Sums of squares for a spin-½ chain with YXY, YY and Z terms

Each site n ∈ ℤ has a spin ½, with Pauli matrices Xₙ, Yₙ, Zₙ, and

H = Σₙ [−YₙXₙ₊₁Yₙ₊₂ − YₙYₙ₊₁ + Zₙ].

Bound the ground-state energy per site, e, by writing H as a constant plus squares.

Bounds are rounded outwards (lower ones down, upper ones up). Gaps come from the printed numbers.

Term by term, e ≥ −3. Anticommuting terms do better: (−Y₁X₂Y₃ − Y₁Y₂ + Z₁)² = 3, so e ≥ −√3 ≥ −1.733.

A square A†A has a nonnegative mean, and a Pauli string's lies in [−1, 1]. Write ≃ for equality once summed over translates.
A = 9 + 3Z₂ + 3Z₃ − 5Y₂Y₃ − 3Y₁X₂Y₃ − 3Y₂X₃Y₄ has A†A = 142 + 54Z₂ + 54Z₃ − 90Y₂Y₃ + 18Z₂Z₃ − 54Y₁X₂Y₃ − 54Y₂X₃Y₄ + 18Y₁Z₂Z₃Y₄ ≃ 142 + 108Z₁ − 90Y₁Y₂ + 18Z₁Z₂ − 108Y₁X₂Y₃ + 18Y₁Z₂Z₃Y₄.
B = 9 + 3Z₂ − 3Z₁Z₂ − 5Y₂Y₃ − 2Y₁X₂Y₃ − 4Y₂X₃Y₄ has B†B = 144 − 18Z₁ + 54Z₂ − 54Z₁Z₂ − 90Y₂Y₃ + 12X₁Y₂Y₃ − 36Y₁X₂Y₃ − 72Y₂X₃Y₄ + 16Y₁Z₂Z₃Y₄ ≃ 144 + 36Z₁ − 90Y₁Y₂ − 54Z₁Z₂ + 12X₁Y₂Y₃ − 108Y₁X₂Y₃ + 16Y₁Z₂Z₃Y₄.
C = 2 + Z₂ + Z₁Z₂ + 4iZ₂Y₃ − 4iX₁X₂Y₃ − 7Y₁X₂Y₃ + 3Y₂X₃Y₄ has C†C = 96 + 58Z₁ + 4Z₂ − 56Y₁Y₂ + 4Z₁Z₂ − 6X₁Y₂Y₃ − 28Y₁X₂Y₃ + 12Y₂X₃Y₄ − 42Y₁Z₂Z₃Y₄ ≃ 96 + 62Z₁ − 56Y₁Y₂ + 4Z₁Z₂ − 6X₁Y₂Y₃ − 16Y₁X₂Y₃ − 42Y₁Z₂Z₃Y₄.
The summand of H is then ≃ 0.0064 A†A + 0.0023 B†B + 0.0036 C†C − 1.5856 + 0.0028 Z₁ − 0.0154 Y₁Y₂ − 0.0054 Z₁Z₂ − 0.006 X₁Y₂Y₃ − 0.0028 Y₁X₂Y₃ − 0.0008 Y₁Z₂Z₃Y₄, so e ≥ −1.6188, after subtracting the sizes of the leftover strings.

Matrix-product states of bond dimension χ give e ≤ −1.392 (χ = 2), −1.489 (χ = 4) and −1.491 (χ = 8 to 32). From its unrounded means, the best has ⟨A†A⟩ = 5.2, ⟨B†B⟩ = 14.6 and ⟨C†C⟩ = 11.8. With their weights these contribute 0.033 + 0.034 + 0.042 = 0.109 to its excess of about 0.128 over −1.6188, and the leftover strings the rest. The best product state found has −1.375, which puts the correlation energy at about 0.116. Gaps to −1.491 below are fractions of that.

A semidefinite program finds the best squares built from all strings, of limited length, in a window of sites, with leftover terms of H bounded by their size:

most factors | most sites spanned | window | strings | e ≥ | gap | time
1 | 1 | 4 | 13 | −2.332 | 725% | 0.02 s
1 | 1 | 12 | 37 | −2.311 | 707% | 0.03 s
2 | 2 | 4 | 40 | −1.552 | 53% | 0.04 s
2 | 2 | 10 | 112 | −1.515 | 21% | 0.4 s
2 | 3 | 6 | 100 | −1.509 | 16% | 0.3 s
3 | 3 | 4 | 112 | −1.552 | 53% | 0.2 s
3 | 3 | 6 | 208 | −1.507 | 14% | 3 s
2 | 3 | 10 | 184 | −1.505 | 12% | 3 s

So −1.505 ≤ e ≤ −1.491. The lower bound comes from the row (2, 3, 10), by a separate certificate that is not printed. The row (2, 3, 6) falls from −1.509 to −1.511 when the squares may not use Yₙ anywhere, −1.511 without Xₙ, −1.510 without YₙXₙ₊₁, −1.510 without XₙYₙ₊₁, −1.510 without YₙYₙ₊₁, −1.510 without ZₙXₙ₊₁, −1.510 without ZₙYₙ₊₁ and −1.510 without YₙZₙ₊₁. Other strings, which it uses no more than these, were not tested.

uncertified mean | best row's optimum | trial state
YₙXₙ₊₁Yₙ₊₂ | 0.475 | 0.449
YₙYₙ₊₁ | 0.567 | 0.593
Zₙ | −0.462 | −0.449
ZₙZₙ₊₁ | 0.417 | 0.379
XₙYₙ₊₁Yₙ₊₂ | 0.265 | 0.258
YₙZₙ₊₁Zₙ₊₂Yₙ₊₃ | 0.428 | 0.379